Josephson array at offset charge 1/3 on the stacked kagome lattice: moment bootstrap

On the infinite stacked kagome lattice (kagome layers directly above one another), each site has a phase θ and an integer charge n = −i∂/∂θ. A site has 4 in-plane bonds and 2 interlayer bonds. With ν = n − 1/3 and θ_ij = θ_i − θ_j,
H = ½ Σ ν_i² − ¼ Σ_in-plane cos θ_ij − ¼ Σ_interlayer cos θ_ij.
Bound the ground-state energy per site, e.

Bounds and proved ranges are rounded outwards (lower ends down, upper ends up). Gaps come from the rounded bounds.

A first lower bound is an uncertainty relation. Let C + iS = ¼ Σ_in-plane exp i(θ − θ_j) + ¼ Σ_interlayer exp i(θ − θ_j) around a site, so that C² + S² ≤ 9/4. For A = ν − i(1/2)S, A†A ≥ 0 reads ν² ≥ ½C − ¼S². A site's energy is at least ½ν² − ½C ≥ (1/8)C² − ¼C − 9/32, so e ≥ −13/32. Using instead ν² ≥ 1/9 and C ≤ 3/2 gives −25/36.

Trial states give the upper bounds −0.196 from a mean-field product with ⟨n⟩ = 0.34 and |⟨exp iθ⟩| = 0.74; −0.200 from a product of clusters of 3 sites.

The bootstrap works with the moments of a large periodic lattice's ground state, which stays a ground state when averaged over the space group, complex conjugation and the global phase. Let 1 be a neighbour of site 0 across an in-plane bond and 2 be a neighbour across an interlayer bond, with a prime for another such neighbour, and average over the choices. Products are Weyl-ordered. Then
e = ½⟨ν²⟩ − ½⟨cos(θ₀ − θ₁)⟩ − ¼⟨cos(θ₀ − θ₂)⟩.
Minimizing this under constraints that the ground state obeys gives a lower bound. For any operators O, the matrix ⟨O†O′⟩ is positive (positivity), and ⟨[H, O]⟩ = 0 (stationarity). As no O can lower the energy, the matrix G(O, O′) = ½⟨O†[H, O′] + O′†[H, O]⟩ is positive too (stability). For example,
⟨[H, ν₀ exp i(θ₀ − θ₁)]⟩ = −1/8 − (3/8)⟨cos(θ₁ − θ₁′)⟩ − ¼⟨cos(θ₁ − θ₂)⟩ − ⟨ν₀ν₁ cos(θ₀ − θ₁)⟩ + ⟨ν₀² cos(θ₀ − θ₁)⟩ + (1/8)⟨cos(2θ₀ − 2θ₁)⟩ + (3/8)⟨cos(2θ₀ − θ₁ − θ₁′)⟩ + ¼⟨cos(2θ₀ − θ₁ − θ₂)⟩ = 0
⟨[H, ν₀ exp i(θ₀ − θ₂)]⟩ = −1/8 − ½⟨cos(θ₁ − θ₂)⟩ − (1/8)⟨cos(θ₂ − θ₂′)⟩ − ⟨ν₀ν₂ cos(θ₀ − θ₂)⟩ + ⟨ν₀² cos(θ₀ − θ₂)⟩ + (1/8)⟨cos(2θ₀ − 2θ₂)⟩ + ½⟨cos(2θ₀ − θ₁ − θ₂)⟩ + (1/8)⟨cos(2θ₀ − θ₂ − θ₂′)⟩ = 0
G(exp(iθ), exp(iθ)) = 1/2 + ⟨ν⟩
G(exp(−iθ), exp(−iθ)) = 1/2 − ⟨ν⟩
G(exp i(θ₀ − θ₁), exp i(θ₀ − θ₁)) = 1

The first rung is positivity for the operators 1, ν₀, and ν_j and exp ±iθ_0j for the 6 neighbours j of site 0. Later rungs add stationarity and stability, which grow with the moments in use, and these groups of operators (not counting any that the first rung has):
phases (25 operators): exp iθ within two steps
two-step (66 operators): exp iθ_ik for two-step paths ijk that contain site 0
doubles (12 operators): exp 2iθ_ij on bonds at site 0
kicks (76 operators): exp iθ_i times 1, ν_i, ν_j or exp iθ_ij, and adjoints, on the same bonds
currents (24 operators): ν_i exp ±iθ_ij there
integers: ⟨O†N(N − 1)O′⟩ is positive for phase factors O, as N = n₀ or n₀ + n_j is a whole number
Each dual certificate is checked in interval arithmetic. Its residual is controlled by a priori bounds from ⟨ν²⟩ ≤ 1.7, which holds because e is at most the energy of n = 0.

Each row keeps the earlier constraints. Where there was a choice, the first column shows the gap that each candidate would leave, and the best was taken. Gaps to −0.200 are relative to the best trial state's gain over the state n = 0, which is 1/18 + 0.200 ≈ 0.256.
gap if added | added | moments | largest matrix | e ≥ | gap | seconds (other candidates excluded)
– | first rung | 29 | 20 | −0.324 | 48% | 0.02
phases 48%, two-step 37%, doubles 32%, kicks 25%, currents 26%, integers 48%, stationarity 48%, stability 48% | kicks | 112 | 38 | −0.265 | 25% | 0.08
phases 25%, two-step 25%, doubles 25%, currents 25%, integers 25%, stationarity 25%, stability 25% | two-step | 286 | 86 | −0.263 | 25% | 0.3
phases 24%, doubles 24%, currents 20%, integers 25%, stationarity 24%, stability 25% | currents | 387 | 110 | −0.252 | 20% | 0.6
phases 20%, doubles 19%, integers 18%, stationarity 20%, stability 20% | integers | 1097 | 110 | −0.246 | 18% | 2
phases 18%, doubles 17%, stationarity 18%, stability 18% | doubles | 1166 | 122 | −0.244 | 17% | 2
phases 17%, stationarity 17%, stability 17% | stationarity | 1166 | 122 | −0.244 | 17% | 2
phases 17%, stability 17% | phases | 1166 | 122 | −0.244 | 17% | 2
– | stability | 1318 | 122 | −0.244 | 17% | 4
The last rung has 72 stationarity equations. Its gap is 23% without currents, 22% without two-step, 19% without integers, 18% without doubles and still 17% without any one of stationarity, stability, phases or kicks.

Some optimal moments of the first and last rungs follow. They are uncertified, and quantities at an optimum use their unrounded values. Extremizing a moment on the last rung, with the energy held below the best trial state's, proves a range for it. A dash marks a first-rung moment that isn't in e.
moment | first rung | last rung | proved range
⟨ν⟩ | – | −0.02 | −0.16 to 0.18
⟨ν²⟩ | 0.30 | 0.43 | 0.32 to 0.62
⟨cos(θ₀ − θ₁)⟩ | 0.62 | 0.61 | 0.46 to 0.68
⟨cos(θ₀ − θ₂)⟩ | 0.64 | 0.61 | 0.38 to 0.69
⟨ν₀ν₁⟩ | – | −0.06 | −0.16 to 0.08
⟨cos(2θ₀ − 2θ₁)⟩ | – | 0.14 | 0.009 to 0.21
The mean charge ⟨n⟩ = ⟨ν⟩ + 1/3 is strictly between 0 and 1, which excludes a Mott insulator of integer filling. In all, −0.244 ≤ e ≤ −0.200. Fitted to the last rung's moments, the operator A ≈ ν₀ + 0.016 − 0.26i Σ_in-plane sin θ_0j − 0.27i Σ_interlayer sin θ_0j + 0.061i Σ_in-plane sin 2θ_0j + 0.071i Σ_interlayer sin 2θ_0j has ⟨A†A⟩ = 0.0036 before rounding, against 0.43 for its first term alone, so its square is a nearly tight constraint.

With kicks, two-step, currents, integers and doubles added, at other Josephson couplings:
factor | e ≥ | trial state's e | ⟨ν⟩
1/4 | 0.037 | 0.050 | −0.34 to 0.02
1/2 | −0.039 | −0.012 | −0.30 to 0.20
2 | −0.748 | −0.703 | −0.30 to 0.30
4 | −1.900 | −1.819 | −0.41 to 0.41